H₆⁵⁺ as an even chain of six: a two-sided bound from Temple's inequality, with the next level bounded by Sturmians

An electron moves around these fixed nuclei, with positions (x, y, z) in bohr:
  1: charge 1 at (0, 0, −1.5)
  2: charge 1 at (0, 0, −0.9)
  3: charge 1 at (0, 0, −0.3)
  4: charge 1 at (0, 0, 0.3)
  5: charge 1 at (0, 0, 0.9)
  6: charge 1 at (0, 0, 1.5)
E is the ground-state energy. In atomic units, without the constant repulsion between the nuclei, H = −∇²/2 + V, where V is the sum over the nuclei of −(charge)/(distance from the nucleus). Write Δ for ∇².
A variational calculation with many Gaussians gives E ≈ −5.262 (computed). It guides the search, but the proof does not rely on it. The task is to bound E from both sides, without a basis set. Proved bounds are rounded outwards at each step, and the window comes from the printed bounds.

Let E₁ be the next level among states that are even in x, y and z, as the lowest one is. On these states (H − E)(H − E₁) ≥ 0, as no level lies between. For a trial state with mean ⟨H⟩ < E₁ and variance σ² = ⟨H²⟩ − ⟨H⟩², that gives
  ⟨H⟩ − σ²/(E₁ − ⟨H⟩) ≤ E ≤ ⟨H⟩ (Temple's inequality).
E₁ may be replaced by a proved lower bound that is still above ⟨H⟩, but not by a variational estimate, which is too high. So first bound E₁ from below.

Let T = (k² − ∇²)/2. By the Birman–Schwinger principle, H has as many levels below −k²/2 as −kT⁻¹V has eigenvalues above k. For one nucleus of charge Z, that operator's eigenvalues are Z/n, and its eigenfunctions are the Sturmians of shell n, which are hydrogen-like orbitals that all have the exponent k. Keep the shells n ≤ N on each nucleus, and raise its other eigenvalues to Z/(N + 1). In the inner product ⟨f|T|g⟩, that gives
  −kT⁻¹V ≤ C + F,
where the number C is the sum of Z/(N + 1) over the nuclei, and F is the sum of Z(1/n − 1/(N + 1)) times the projection on each shell that is kept. F has finite rank, so its eigenvalues are those of a small matrix of the Sturmians' overlaps. These are polynomials times exponentials, such as (1 + kR) exp(−kR) for two 1s Sturmians a distance R apart. If C plus F's second largest eigenvalue on these states is at most k, then E₁ ≥ −k²/2. Each step tries one more shell on each group of nuclei, up to N = 3, and keeps the best if it gains enough. Here are the smallest such k, rounded up, as shells are added, where N is listed for the groups of nuclei {1, 6}, {2, 5} and {3, 4}:
  N | size of the matrix | C | k | F's two largest eigenvalues | −k²/2, rounded down
  1, 1, 1 | 3 | 3.000 | 3.54 | 0.894, 0.532 | −6.27
  2, 1, 1 | 5 | 2.667 | 3.3 | 1.042, 0.630 | −5.45 (kept)
  1, 2, 1 | 5 | 2.667 | 3.34 | 1.095, 0.666 | −5.58
  1, 1, 2 | 5 | 2.667 | 3.31 | 1.176, 0.639 | −5.48
  3, 1, 1 | 9 | 2.500 | 3.2 | 1.149, 0.699 | −5.12
  2, 2, 1 | 7 | 2.333 | 3.11 | 1.264, 0.767 | −4.84
  2, 1, 2 | 7 | 2.333 | 3.07 | 1.326, 0.736 | −4.72 (kept)
  3, 1, 2 | 11 | 2.167 | 2.97 | 1.451, 0.797 | −4.42
  2, 2, 2 | 9 | 2.000 | 2.88 | 1.589, 0.873 | −4.15 (kept)
  2, 1, 3 | 11 | 2.167 | 3 | 1.505, 0.827 | −4.50
  3, 2, 2 | 13 | 1.833 | 2.78 | 1.733, 0.940 | −3.87 (kept)
  2, 3, 2 | 13 | 1.833 | 2.79 | 1.767, 0.949 | −3.90
  2, 2, 3 | 13 | 1.833 | 2.81 | 1.778, 0.969 | −3.95
  3, 3, 2 | 17 | 1.667 | 2.69 | 1.921, 1.017 | −3.62 (kept)
  3, 2, 3 | 17 | 1.667 | 2.71 | 1.928, 1.035 | −3.68
  3, 3, 3 | 21 | 1.500 | 2.62 | 2.120, 1.115 | −3.44 (kept)
At k = 2.62, the condition was verified in interval arithmetic, which proves E₁ ≥ −3.44.

Terms that are alike share a coefficient, and are written as sums:
  Σ is over all the nuclei
  Σ_B is over nuclei 2 and 5
  Σ_C is over nuclei 3 and 4
  Σ_K is over the pairs (1, 2) and (6, 5), 0.60 apart
  Σ_L is over the pairs (2, 3) and (5, 4), 0.60 apart
  Σ_M is over the pair (3, 4), 0.60 apart
Inside a sum, a is the electron's distance from the first nucleus and b from the second. So |∇a| = 1 and Δa = 2/a, and c = ∇a·∇b is the cosine of the angle between the directions to the two nuclei. Also r² = x² + y² + z².

Now take ψ = P, with P a combination of Slater-like functions, so that Hψ = VP − ΔP/2. The variance is the mean square of Hψ/ψ − ⟨H⟩, the deviation of the local energy. The tables of regions show where that is large, but do not steer the search. Each round scans a fixed list of functions, with exponents and constants sized from the variational calculation, skipping any that are nearly combinations of those in use. Of the candidates that do not raise ⟨H⟩ too far, it keeps the one that gives the least σ². The others shown are sampled afterwards, favouring a low σ² or ⟨H⟩ but leaving out near-ties with the one kept. These rounds are only computed, and the last state is then treated rigorously.

Using the computed E, draw an exponent at random near 0.9√(−2E), and round it. Start with equal orbitals on all the nuclei, P = Σ(exp(−2.9a)).
Then ⟨H⟩ ≈ −4.85 and σ² ≈ 7.6. Temple's correction is about 7.6/1.4 ≈ 5.4.

Round 1. The variance comes from these regions:
  region | probability | share of σ² | mean deviation there
  within 0.2 of nucleus 1 or 6 | 3% | 40% | 8
  within 0.2 of nucleus 2 or 5 | 4% | 24% | 4
  within 0.2 of nucleus 3 or 4 | 4% | 21% | 3
  in between | 84% | 14% | −0.5
  over 1 from every nucleus | 5% | 1% | −0.8
Some of the candidates have these Laplacians:
  f = z² exp(−4√(1 + r²)), Δf = (2 + 16r²z²/(1 + r²) + 4r²z²/((1 + r²)√(1 + r²)) − 28z²/√(1 + r²)) exp(−4√(1 + r²)).
  f = Σ_K(ab exp(−1.45a − 1.45b)), Δf = Σ_K((2a/b + 2b/a − 2.9a(2 + c) − 2.9b(2 + c) + 2c + 4.205ab(1 + c)) exp(−1.45a − 1.45b)).
  f = exp(−2.9√(0.5 + r²)), Δf = (8.41r²/(0.5 + r²) + 2.9r²/((0.5 + r²)√(0.5 + r²)) − 8.7/√(0.5 + r²)) exp(−2.9√(0.5 + r²)).
  f = Σ_K(exp(−2.32a − 0.58b)), Δf = Σ_K((−4.64/a − 1.16/b + 0.3364(17 + 8c)) exp(−2.32a − 0.58b)).
  f = Σ_K(ab exp(−5a − 5b)), Δf = Σ_K((2a/b + 2b/a − 10a(2 + c) − 10b(2 + c) + 2c + 50ab(1 + c)) exp(−5a − 5b)).
  f = Σ_L(exp(−0.58a − 2.32b)), Δf = Σ_L((−1.16/a − 4.64/b + 0.3364(17 + 8c)) exp(−0.58a − 2.32b)).
With the coefficients that minimize σ² for each of the 90 candidates, the results include:
  function | its coefficient | ⟨H⟩ | σ²
  z² exp(−4√(1 + r²)) | 250 | −4.68 | 2.65
  Σ_K(ab exp(−1.45a − 1.45b)) | 4.6 | −4.77 | 1.50
  exp(−2.9√(0.5 + r²)) | 20 | −5.19 | 0.902
  Σ_K(exp(−2.32a − 0.58b)) | no gain (meaning under about 1%)
  Σ_K(ab exp(−5a − 5b)) | 52 | −4.74 | 5.04
  Σ_L(exp(−0.58a − 2.32b)) | 4.1 | −5.13 | 4.45
Keep exp(−2.9√(0.5 + r²)). Rounded, P = Σ(exp(−2.9a)) + 20 exp(−2.9√(0.5 + r²)).
Then ⟨H⟩ ≈ −5.19 and σ² ≈ 0.90. Temple's correction is about 0.90/1.8 ≈ 0.50.

Round 2. The variance comes from these regions:
  region | probability | share of σ² | mean deviation there
  within 0.2 of nucleus 1 or 6 | under 0.5% | 35% | 5
  within 0.2 of nucleus 2 or 5 | 1% | 5% | −0.3
  within 0.2 of nucleus 3 or 4 | 5% | 12% | −1.1
  in between | 85% | 48% | within ±0.05
  over 1 from every nucleus | 9% | under 0.5% | 0.01
Some of the candidates have these Laplacians:
  f = Σ_L(exp(−1.45a − 1.45b)), Δf = Σ_L((−2.9/a − 2.9/b + 4.205(1 + c)) exp(−1.45a − 1.45b)).
  f = Σ_M(exp(−1.45a − 1.45b)), Δf = Σ_M((−2.9/a − 2.9/b + 4.205(1 + c)) exp(−1.45a − 1.45b)).
  f = Σ_M(exp(−2.9a − 1.45b) + exp(−1.45a − 2.9b)), Δf = Σ_M((−5.8/a − 2.9/b + 2.1025(5 + 4c)) exp(−2.9a − 1.45b) + (−2.9/a − 5.8/b + 2.1025(5 + 4c)) exp(−1.45a − 2.9b)).
  f = z² exp(−4√(0.5 + r²)), Δf = (2 + 16r²z²/(0.5 + r²) + 4r²z²/((0.5 + r²)√(0.5 + r²)) − 28z²/√(0.5 + r²)) exp(−4√(0.5 + r²)).
  f = Σ_B(a² exp(−2.9a)), Δf = Σ_B((6 − 17.4a + 8.41a²) exp(−2.9a)).
With the coefficients that minimize σ² for each of the 89 candidates, the results include:
  function | its coefficient | ⟨H⟩ | σ²
  Σ_L(exp(−1.45a − 1.45b)) | 6.4 | −5.244 | 0.251
  Σ_M(exp(−1.45a − 1.45b)) | 2.2 | −5.170 | 0.810
  Σ_M(exp(−2.9a − 1.45b) + exp(−1.45a − 2.9b)) | 0.81 | −5.172 | 0.828
  z² exp(−4√(1 + r²)) | 160 | −5.238 | 0.384
  z² exp(−4√(0.5 + r²)) | 67 | −5.248 | 0.397
  Σ_B(a² exp(−2.9a)) | 1.2 | −5.187 | 0.854
Keep Σ_L(exp(−1.45a − 1.45b)). Rounded, P = Σ(exp(−2.9a)) + 30 exp(−2.9√(0.5 + r²)) + 6 Σ_L(exp(−1.45a − 1.45b)).
Then ⟨H⟩ ≈ −5.24 and σ² ≈ 0.25. Temple's correction is about 0.25/1.8 ≈ 0.14.

Round 3. The variance comes from these regions:
  region | probability | share of σ² | mean deviation there
  within 0.2 of nucleus 1 or 6 | under 0.5% | 9% | 1.1
  within 0.2 of nucleus 2 or 5 | 2% | 24% | 1.0
  within 0.2 of nucleus 3 or 4 | 5% | 21% | −0.6
  in between | 85% | 45% | 0.01
  over 1 from every nucleus | 8% | 1% | −0.06
Some of the candidates have these Laplacians:
  f = Σ_K(exp(−2.9a)/(2 + b)), Δf = Σ_K((−5.8/(a(2 + b)) + 8.41/(2 + b) − 2/(b(2 + b)²) + 5.8c/(2 + b)² + 2/(2 + b)³) exp(−2.9a)).
  f = Σ_K(ab exp(−2a − 2b)), Δf = Σ_K((2a/b + 2b/a − 8a − 8b + 2c + 8ab − 4ac − 4bc + 8abc) exp(−2a − 2b)).
  f = Σ_B(a exp(−2.9a)), Δf = Σ_B((2/a − 11.6 + 8.41a) exp(−2.9a)).
  f = Σ_C(a exp(−2.9a)), Δf = Σ_C((2/a − 11.6 + 8.41a) exp(−2.9a)).
  f = Σ_M((a − b)² exp(−1.45a − 1.45b)), Δf = Σ_M((4(a − b)/a − 2.9(a − b)²/a − 4(a − b)/b − 2.9(a − b)²/b + 4(1 − c) + 4.205(1 + c)(a − b)²) exp(−1.45a − 1.45b)).
  f = Σ_K((a − b)² exp(−1.45a − 1.45b)), Δf = Σ_K((4(a − b)/a − 2.9(a − b)²/a − 4(a − b)/b − 2.9(a − b)²/b + 4(1 − c) + 4.205(1 + c)(a − b)²) exp(−1.45a − 1.45b)).
With the coefficients that minimize σ² for each of the 88 candidates, the results include:
  function | its coefficient | ⟨H⟩ | σ²
  Σ_K(exp(−2.9a)/(2 + b)) | −0.76 | −5.241 | 0.244
  Σ_K(ab exp(−2a − 2b)) | 6.3 | −5.252 | 0.0979
  Σ_B(a exp(−2.9a)) | 2.0 | −5.258 | 0.120
  Σ_C(a exp(−2.9a)) | −2.3 | −5.229 | 0.218
  Σ_M((a − b)² exp(−1.45a − 1.45b)) | 3.8 | −5.234 | 0.193
  Σ_K((a − b)² exp(−1.45a − 1.45b)) | −2.3 | −5.256 | 0.0661
Keep Σ_K((a − b)² exp(−1.45a − 1.45b)). Rounded, P = Σ(exp(−2.9a)) + 17 exp(−2.9√(0.5 + r²)) + 3.4 Σ_L(exp(−1.45a − 1.45b)) − 2.3 Σ_K((a − b)² exp(−1.45a − 1.45b)).
Then ⟨H⟩ ≈ −5.256 and σ² ≈ 0.066. Temple's correction is about 0.066/1.8 ≈ 0.037.

Round 4. The variance comes from these regions:
  region | probability | share of σ² | mean deviation there
  within 0.2 of nucleus 1 or 6 | under 0.5% | 1% | 0.15
  within 0.2 of nucleus 2 or 5 | 2% | 4% | 0.17
  within 0.2 of nucleus 3 or 4 | 5% | 17% | within ±0.005
  in between | 85% | 76% | within ±0.005
  over 1 from every nucleus | 8% | 2% | −0.08
Some of the candidates have these Laplacians:
  f = Σ_L((a² − b²) exp(−10a)), Δf = Σ_L((−60a + 20b²/a + 100a² − 100b² + 40bc) exp(−10a)).
  f = Σ_L(exp(−1.45a − 1.45b)/(a + b)), Δf = Σ_L((−2.9/(a(a + b)) − 2.9/(b(a + b)) + 4.205(1 + c)/(a + b) − 2/(a(a + b)²) − 2/(b(a + b)²) + 5.8(1 + c)/(a + b)² + 4(1 + c)/(a + b)³) exp(−1.45a − 1.45b)).
  f = exp(−4√(0.5 + r²)), Δf = (16r²/(0.5 + r²) + 4r²/((0.5 + r²)√(0.5 + r²)) − 12/√(0.5 + r²)) exp(−4√(0.5 + r²)).
With the coefficients that minimize σ² for each of the 87 candidates, the results include:
  function | its coefficient | ⟨H⟩ | σ²
  z² exp(−4√(1 + r²)) | 63 | −5.2613 | 0.0285
  Σ_L((a² − b²) exp(−10a)) | 0.095 | −5.2560 | 0.0639
  Σ_K(ab exp(−5a − 5b)) | −5.1 | −5.2558 | 0.0653
  Σ_L(exp(−1.45a − 1.45b)/(a + b)) | −0.49 | −5.2598 | 0.0343
  Σ_L(exp(−0.58a − 2.32b)) | no gain
  exp(−4√(0.5 + r²)) | −7.4 | −5.2576 | 0.0601
Keep z² exp(−4√(1 + r²)). Rounded, P = Σ(exp(−2.9a)) + 16 exp(−2.9√(0.5 + r²)) + 2.6 Σ_L(exp(−1.45a − 1.45b)) − 2 Σ_K((a − b)² exp(−1.45a − 1.45b)) + 60z² exp(−4√(1 + r²)).
Then ⟨H⟩ ≈ −5.261 and σ² ≈ 0.029. Temple's correction is about 0.029/1.8 ≈ 0.016.

Round 5. The variance comes from these regions:
  region | probability | share of σ² | mean deviation there
  within 0.2 of nucleus 1 or 6 | under 0.5% | 7% | 0.5
  within 0.2 of nucleus 2 or 5 | 2% | 3% | −0.11
  within 0.2 of nucleus 3 or 4 | 5% | 32% | −0.17
  in between | 85% | 54% | 0.02
  over 1 from every nucleus | 8% | 4% | −0.07
Some of the candidates have these Laplacians:
  f = Σ_L(exp(−5a − 5b)), Δf = Σ_L((−10/a − 10/b + 50 + 50c) exp(−5a − 5b)).
  f = Σ_M(exp(−5a − 5b)), Δf = Σ_M((−10/a − 10/b + 50 + 50c) exp(−5a − 5b)).
  f = Σ_B(exp(−10a)), Δf = Σ_B((100 − 20/a) exp(−10a)).
  f = Σ_L(a² exp(−2.9b)), Δf = Σ_L((6 − 5.8a²/b + 8.41a² − 11.6ac) exp(−2.9b)).
  f = Σ_B(exp(−2.9a)/(2 + a)), Δf = Σ_B((−5.8/(a(2 + a)) + 8.41/(2 + a) − 2/(a(2 + a)²) + 5.8/(2 + a)² + 2/(2 + a)³) exp(−2.9a)).
With the coefficients that minimize σ² for each of the 86 candidates, the results include:
  function | its coefficient | ⟨H⟩ | σ²
  Σ_L(exp(−5a − 5b)) | −1.2 | −5.2612 | 0.0249
  Σ_M(exp(−5a − 5b)) | 2.4 | −5.2618 | 0.0154
  Σ_B(exp(−10a)) | no gain
  Σ_L(a² exp(−2.9b)) | 0.61 | −5.2614 | 0.0145
  Σ_B(exp(−2.9a)/(2 + a)) | 0.11 | −5.2612 | 0.0276
Keep Σ_L(a² exp(−2.9b)). Rounded, P = Σ(exp(−2.9a)) + 16 exp(−2.9√(0.5 + r²)) + 3.2 Σ_L(exp(−1.45a − 1.45b)) − 1.9 Σ_K((a − b)² exp(−1.45a − 1.45b)) + 80z² exp(−4√(1 + r²)) + 0.6 Σ_L(a² exp(−2.9b)).
Then ⟨H⟩ ≈ −5.2615 and σ² ≈ 0.015. Temple's correction is about 0.015/1.8 ≈ 0.0083.

Round 6. The variance comes from these regions:
  region | probability | share of σ² | mean deviation there
  within 0.2 of nucleus 1 or 6 | under 0.5% | 1% | 0.10
  within 0.2 of nucleus 2 or 5 | 2% | 5% | −0.12
  within 0.2 of nucleus 3 or 4 | 4% | 31% | −0.10
  in between | 85% | 51% | within ±0.005
  over 1 from every nucleus | 9% | 12% | 0.09
Some of the candidates have these Laplacians:
  f = Σ_M(b² exp(−2.9a) + a² exp(−2.9b)), Δf = Σ_M((6 − 5.8b²/a + 8.41b² − 11.6bc) exp(−2.9a) + (6 − 5.8a²/b + 8.41a² − 11.6ac) exp(−2.9b)).
  f = Σ_K(exp(−1.45a − 1.45b)/(a + b)), Δf = Σ_K((−2.9/(a(a + b)) − 2.9/(b(a + b)) + 4.205(1 + c)/(a + b) − 2/(a(a + b)²) − 2/(b(a + b)²) + 5.8(1 + c)/(a + b)² + 4(1 + c)/(a + b)³) exp(−1.45a − 1.45b)).
  f = Σ_L(exp(−2.9b)/(0.5 + a)), Δf = Σ_L((−5.8/(b(0.5 + a)) + 8.41/(0.5 + a) − 2/(a(0.5 + a)²) + 5.8c/(0.5 + a)² + 2/(0.5 + a)³) exp(−2.9b)).
  f = Σ_B(a² exp(−10a)), Δf = Σ_B((6 − 60a + 100a²) exp(−10a)).
  f = Σ_C(exp(−2.9a)/(0.5 + a)), Δf = Σ_C((−5.8/(a(0.5 + a)) + 8.41/(0.5 + a) − 2/(a(0.5 + a)²) + 5.8/(0.5 + a)² + 2/(0.5 + a)³) exp(−2.9a)).
With the coefficients that minimize σ² for each of the 85 candidates, the results include:
  function | its coefficient | ⟨H⟩ | σ²
  Σ_M(b² exp(−2.9a) + a² exp(−2.9b)) | −0.35 | −5.2620 | 0.00929
  Σ_K(exp(−1.45a − 1.45b)/(a + b)) | −0.029 | −5.2615 | 0.0143
  Σ_L(exp(−2.9b)/(0.5 + a)) | −0.18 | −5.2613 | 0.0128
  Σ_B(a² exp(−10a)) | 1.2 | −5.2614 | 0.0143
  Σ_C(exp(−2.9a)/(0.5 + a)) | −0.052 | −5.2611 | 0.0129
  Σ_L(exp(−1.45a − 1.45b)/(a + b)) | −0.34 | −5.2618 | 0.00790
  Σ_L(exp(−5a − 5b)) | −1.9 | −5.2617 | 0.00813
Keep Σ_L(exp(−1.45a − 1.45b)/(a + b)). Rounded, P = Σ(exp(−2.9a)) + 14.4 exp(−2.9√(0.5 + r²)) + 4.4 Σ_L(exp(−1.45a − 1.45b)) − 1.8 Σ_K((a − b)² exp(−1.45a − 1.45b)) + 60z² exp(−4√(1 + r²)) + 0.7 Σ_L(a² exp(−2.9b)) − 0.34 Σ_L(exp(−1.45a − 1.45b)/(a + b)).
Then ⟨H⟩ ≈ −5.2617 and σ² ≈ 0.0079. Temple's correction is about 0.0079/1.8 ≈ 0.0044.
One more round still finds a gain, but only six rounds were planned, so stop here.

For the last state kept, integration with interval arithmetic on boxes, with separate bounds at the nuclei and far away, gives −5.26193 ≤ ⟨H⟩ ≤ −5.26152 and σ² ≤ 0.00801. Temple's correction is at most 0.00801/1.82 ≤ 0.00441, which proves −5.26634 ≤ E ≤ −5.26152, a window of 0.0048.